Two bosons on a ring with a sideways force

Two bosons (ħ = m = 1) move in the continuum on a ring of circumference 6, with −3 ≤ x ≤ 3, in the potential v(x) = −cos(πx/3). They have the softened dipolar repulsion w(r) = 2/(r² + 1)^(3/2) along the chord r = (6/π)|sin(πΔx/6)|. E is the lowest level without flux. What does a flux Φ of half a quantum do?

Bounds, including those on w and one-particle levels, are rounded outwards (lower ones down, upper ones up). Tabulated gaps come from the printed numbers.

The lowest one-particle levels are:
Φ | orbital | free wavenumber | energy to first order in v | certified at least
0 | 1 | 0 | 0 + 0 | −0.516
0 | 2, 3 | ±(1/3)π | 0.548 + 0 ± 0 | 0.404, 0.900
0 | 4, 5 | ±(2/3)π | 2.193 + 0 ± 0 | 2.246, 2.265
½ | 1, 2 | ±(1/6)π | 0.137 + 0 ± 0.500 | −0.512, 0.332
Dropping w gives E ≥ −2 × 0.516 = −1.032, and w ≥ w(6/π) ≥ 0.199 raises that to −0.833.

A preliminary trial state gives E ≤ −0.08. Bazley's inequality w ≥ P[P(w + c)⁻¹P]⁻¹P − c holds for any projection P and shift c > 0. If P keeps the orbital products with energy under the cutoff −0.08 + c, all others stay at or above −0.08, and a finite matrix gives the bound. For the orbitals (1,1) alone, ⟨w⟩ ≈ 1.124 would become 1/0.5126 − 1 ≈ 0.951 at c = 1. The cutoff 0.92 keeps (1,1), (1,2), (1,3) and (2,2), where 1/(w + 1) ≈ [[0.513, 0, −0.087, −0.090], [0, 0.515, 0, 0], [−0.087, 0, 0.679, 0.076], [−0.090, 0, 0.076, 0.615]]. From unrounded entries and orbital energies, H becomes [[0.007, 0, 0.231, 0.271], [0, 0.830, 0, 0], [0.231, 0, 0.905, −0.154], [0.271, 0, −0.154, 1.493]], which gives −0.106. The final trial state's main configurations in the first eight orbitals have these uncertified weights.
orbitals | energy | in that matrix's lowest state | in the final trial state
(1,1) | −2 × 0.516 = −1.032 | 0.9053 | 0.8827
(1,3) | −0.516 + 0.900 = 0.384 | 0.0604 | 0.0717
(2,2) | 2 × 0.404 = 0.808 | 0.0343 | 0.0392
(1,5) | −0.516 + 2.265 = 1.749 | left out | 0.0024
(3,3) | 2 × 0.900 = 1.800 | left out | 0.0017
(2,4) | 0.404 + 2.246 = 2.650 | left out | 0.0014
(3,5) | 0.900 + 2.265 = 3.165 | left out | 0.0004
all others | – | under 0.0005 | 0.0005

Rayleigh–Ritz gives upper bounds, and gaps are relative to w's effect, 0.946.
c | cutoff | states | lower | upper | gap | time
1 | 0.92 | 4 | −0.106 | −0.066 | 4.2% | 40 ms
3 | 2.92 | 10 | −0.0883 | −0.0815 | 0.72% | 40 ms
10 | 9.92 | 31 | −0.08620 | −0.08592 | 0.030% | 40 ms
30 | 29.92 | 94 | −0.0861598 | −0.0861585 | 0.00014% | 60 ms
At the fixed cutoff 9.92, c = 0.5 gives −0.088140, c = 5 gives −0.086430, c = 10 gives −0.086199 and c = 11 gives only the omitted states' 9.92 − 11 = −1.08. Altogether −0.0861598 ≤ E ≤ −0.0861585. Even without w, the enclosures of the orbital energies would leave a gap of 4.3×10⁻⁷.

The same method encloses the other state.
state | bound without w | main orbitals and weight | lower | upper | minus E
lowest level at Φ = ½ | −1.024 | (1,1), 91% | −0.0482155 | −0.0482140 | [0.0379430, 0.0379458]
The flux raises the ground state by between 0.0379430 and 0.0379458.

Other repulsions give:
w | ground state at Φ = 0 | at Φ = ½ | shift
0.2/(r² + 1)^(3/2) | [−0.92015, −0.92014] | [−0.91087, −0.91086] | [0.00927, 0.00929]
0.5/(r² + 1)^(3/2) | [−0.76001, −0.76000] | [−0.74795, −0.74794] | [0.01205, 0.01207]
1/(r² + 1)^(3/2) | [−0.51095, −0.51094] | [−0.49263, −0.49261] | [0.01831, 0.01834]
3/(r² + 1)^(3/2) | [0.24368, 0.24369] | [0.30817, 0.30818] | [0.06448, 0.06450]